Five particles on a line with contact forces, of masses 5, 5, 1, 1 and 1

In the 1D continuum (ħ = 1), five particles with masses 5, 5, 1, 1 and 1 have
H = p₁²/10 + p₂²/10 + p₃²/2 + p₄²/2 + p₅²/2 + δ(x₁₂) − δ(x₁₃) − δ(x₁₄) − 4δ(x₁₅) − δ(x₂₃) − δ(x₂₄) − 4δ(x₂₅) − 2δ(x₃₅) − 2δ(x₄₅).
E is the bottom of the spectrum at zero total momentum, with no exchange symmetry imposed. Here xᵢⱼ = xᵢ − xⱼ.

Final and intermediate bounds are rounded outwards (lower ones down, upper ones up). Percentage gaps come from the printed bounds.

1. Pairs. If the momentum k is conjugate to a separation x, the lowest level of ak² − gδ(x) is −g²/(4a). A sum of such terms is at least the sum of their minima, and repulsions can be dropped. If each particle splits its kinetic energy equally among its attractive pairs, they get a = 0.2, 0.2, 19/120, 0.2, 0.2, 19/120, 7/24, 7/24, and E ≥ −(4/0.2 + 2·16/(19/120) + 2·4/(7/24))/4 = −8297/133 ≥ −62.39.

2. Local energy. The kinks of ψ = exp(−(1/6)(−15|x₁₂| + 5|x₁₃| + 5|x₁₄| + 20|x₁₅| + 5|x₂₃| + 5|x₂₄| + 20|x₂₅| + 6|x₃₅| + 6|x₄₅|)) cancel every δ. With the particles in a given order, ψ decays along each gap at a rate that sums the coefficients across it. Let Q = Σ (change of rate at a particle)²/(its mass). With rates in units of 1/6, Hψ/ψ = −(1/72)Q. Up to symmetry, with relative multiplicities marked ×, the orders are
12345 (×2): rates 15, 60, 56, 52; Q = 15²/5 + 45²/5 + 4² + 4² + 52² = 3186
12354 (×2): rates 15, 60, 56, 16; Q = 15²/5 + 45²/5 + 4² + 40² + 16² = 2322
12534 (×2): rates 15, 60, 32, 16; Q = 15²/5 + 45²/5 + 28² + 16² + 16² = 1746
13245 (×2): rates 15, 21, 56, 52; Q = 15²/5 + 6² + 35²/5 + 4² + 52² = 3046
13254 (×2): rates 15, 21, 56, 16; Q = 15²/5 + 6² + 35²/5 + 40² + 16² = 2182
13425 (×2): rates 15, 21, 27, 52; Q = 15²/5 + 6² + 6² + 25²/5 + 52² = 2946
13452 (×2): rates 15, 21, 27, 15; Q = 15²/5 + 6² + 6² + 12² + 15²/5 = 306
13524 (×2): rates 15, 21, 21, 16; Q = 15²/5 + 6² + 5²/5 + 16² = 342
13542: rates 15, 21, 21, 15; Q = 15²/5 + 6² + 6² + 15²/5 = 162
15234 (×2): rates 15, 27, 32, 16; Q = 15²/5 + 12² + 5²/5 + 16² + 16² = 706
15324 (×2): rates 15, 27, 21, 16; Q = 15²/5 + 12² + 6² + 5²/5 + 16² = 486
31245 (×2): rates 16, 21, 56, 52; Q = 16² + 5²/5 + 35²/5 + 4² + 52² = 3226
31254 (×2): rates 16, 21, 56, 16; Q = 16² + 5²/5 + 35²/5 + 40² + 16² = 2362
31425 (×2): rates 16, 21, 27, 52; Q = 16² + 5²/5 + 6² + 25²/5 + 52² = 3126
31524: rates 16, 21, 21, 16; Q = 16² + 5²/5 + 5²/5 + 16² = 522
34125 (×2): rates 16, 32, 27, 52; Q = 16² + 16² + 5²/5 + 25²/5 + 52² = 3346
By Barta's inequality the worst order, 34125, gives E ≥ −(1/72)·3346 = −1673/36 ≥ −46.48.

3. The same ψ as a trial state. An order's weight is its relative multiplicity (1 unless marked) over the product of its rates:
Σ weights = 2/2620800 + 2/806400 + 2/460800 + 2/917280 + 2/282240 + 2/442260 + 2/127575 + 2/105840 + 1/99225 + 2/207360 + 2/136080 + 2/978432 + 2/301056 + 2/471744 + 1/112896 + 2/718848 ≤ 0.00011494,
Σ weights·Q = 6372/2620800 + 4644/806400 + 3492/460800 + 6092/917280 + 4364/282240 + 5892/442260 + 612/127575 + 684/105840 + 162/99225 + 1412/207360 + 972/136080 + 6452/978432 + 4724/301056 + 6252/471744 + 522/112896 + 6692/718848 ≥ 0.12751,
so E ≤ −(1/72)·0.12751/0.00011494 ≤ −15.40.

Result: −46.48 ≤ E ≤ −15.40. Relative to the trial state's total binding, 15.40, the gaps are 305% (equal shares) and 202% (local energy). Orders equivalent to 34125 hold 2.4% of ψ², and those equivalent to 13524, with the largest weight, hold 16.4%.

The same argument bounds each pair of fragments. Their largest Q (0 for one without attraction) add up to one of these values, each shown for one split:
2345 and 1: 11² + 11² + 10²/5 + 32² = 1286
1245 and 3: 16² + 30²/5 + 46² = 2552
1234 and 5: 5²/5 + 25²/5 + 10² + 10² = 330
345 and 12: 6² + 6² + 12² = 216
245 and 13: 11² + 15²/5 + 26² + 5²/5 + 5² = 872
234 and 15: 10²/5 + 5² + 5² + 20²/5 + 20² = 550
125 and 34: 5²/5 + 35²/5 + 40² = 1850
124 and 35: 10²/5 + 20²/5 + 10² + 6² + 6² = 272
So the break-up threshold is at least −(1/72)·2552 ≥ −35.45, which is too low for −15.40 to prove binding.

Second case. Five particles with masses 5, 5, 1, 1 and 1 have
H = p₁²/10 + p₂²/10 + p₃²/2 + p₄²/2 + p₅²/2 − δ(x₁₂) − δ(x₁₃) − δ(x₁₄) − δ(x₁₅) − δ(x₂₃) − δ(x₂₄) − δ(x₂₅) − 2δ(x₃₄) − δ(x₃₅) − δ(x₄₅).

1. Pairs. If each particle splits its kinetic energy equally among its pairs, they get a = 0.05, 0.15, 0.15, 0.15, 0.15, 0.15, 0.15, 1/4, 1/4, 1/4, and E ≥ −(1/0.05 + 6/0.15 + 4/(1/4) + 2/(1/4))/4 = −21.

2. Local energy. The kinks of ψ = exp(−(1/6)(15|x₁₂| + 5|x₁₃| + 5|x₁₄| + 5|x₁₅| + 5|x₂₃| + 5|x₂₄| + 5|x₂₅| + 6|x₃₄| + 3|x₃₅| + 3|x₄₅|)) cancel every δ. With rates in units of 1/6, Hψ/ψ = −(1/72)Q. Up to symmetry, with relative multiplicities marked ×, the orders are
12345 (×2): rates 30, 30, 29, 16; Q = 30²/5 + 1² + 13² + 16² = 606
12354 (×2): rates 30, 30, 29, 19; Q = 30²/5 + 1² + 10² + 19² = 642
12534 (×2): rates 30, 30, 26, 19; Q = 30²/5 + 4² + 7² + 19² = 606
13245 (×2): rates 30, 39, 29, 16; Q = 30²/5 + 9² + 10²/5 + 13² + 16² = 706
13254 (×2): rates 30, 39, 29, 19; Q = 30²/5 + 9² + 10²/5 + 10² + 19² = 742
13425 (×2): rates 30, 39, 36, 16; Q = 30²/5 + 9² + 3² + 20²/5 + 16² = 606
13452 (×2): rates 30, 39, 36, 30; Q = 30²/5 + 9² + 3² + 6² + 30²/5 = 486
13524 (×2): rates 30, 39, 39, 19; Q = 30²/5 + 9² + 20²/5 + 19² = 702
13542: rates 30, 39, 39, 30; Q = 30²/5 + 9² + 9² + 30²/5 = 522
15234 (×2): rates 30, 36, 26, 19; Q = 30²/5 + 6² + 10²/5 + 7² + 19² = 646
15324 (×2): rates 30, 36, 39, 19; Q = 30²/5 + 6² + 3² + 20²/5 + 19² = 666
31245 (×2): rates 19, 39, 29, 16; Q = 19² + 20²/5 + 10²/5 + 13² + 16² = 886
31254 (×2): rates 19, 39, 29, 19; Q = 19² + 20²/5 + 10²/5 + 10² + 19² = 922
31425 (×2): rates 19, 39, 36, 16; Q = 19² + 20²/5 + 3² + 20²/5 + 16² = 786
31524: rates 19, 39, 39, 19; Q = 19² + 20²/5 + 20²/5 + 19² = 882
34125 (×2): rates 19, 26, 36, 16; Q = 19² + 7² + 10²/5 + 20²/5 + 16² = 766
By Barta's inequality the worst order, 31254, gives E ≥ −(1/72)·922 = −461/36 ≥ −12.81.

3. The same ψ as a trial state.
Σ weights = 2/417600 + 2/495900 + 2/444600 + 2/542880 + 2/644670 + 2/673920 + 2/1263600 + 2/866970 + 1/1368900 + 2/533520 + 2/800280 + 2/343824 + 2/408291 + 2/426816 + 1/549081 + 2/284544 ≤ 0.000058195,
Σ weights·Q = 1212/417600 + 1284/495900 + 1212/444600 + 1412/542880 + 1484/644670 + 1212/673920 + 972/1263600 + 1404/866970 + 522/1368900 + 1292/533520 + 1332/800280 + 1772/343824 + 1844/408291 + 1572/426816 + 882/549081 + 1532/284544 ≥ 0.042118,
so E ≤ −(1/72)·0.042118/0.000058195 ≤ −10.05.

Result: −12.81 ≤ E ≤ −10.05. Relative to the trial state's total binding, 10.05, the gaps are 109% (equal shares) and 27.5% (local energy). Orders equivalent to 31254 hold 8.4% of ψ², and those equivalent to 34125, with the largest weight, hold 12.1%.

The same argument bounds each pair of fragments. Their largest Q add up to one of these values, each shown for one split:
2345 and 1: 14² + 5²/5 + 5² + 14² = 422
1245 and 3: 13² + 15²/5 + 15²/5 + 13² = 428
1234 and 5: 16² + 15²/5 + 15²/5 + 16² = 602
345 and 12: 9² + 9² + 15²/5 + 15²/5 = 252
245 and 13: 8² + 8² + 5²/5 + 5² = 158
234 and 15: 11² + 11² + 5²/5 + 5² = 272
124 and 35: 20²/5 + 10²/5 + 10² + 3² + 3² = 218
So the break-up threshold is at least −(1/72)·602 ≥ −8.37, and the cluster is bound by at least 1.68.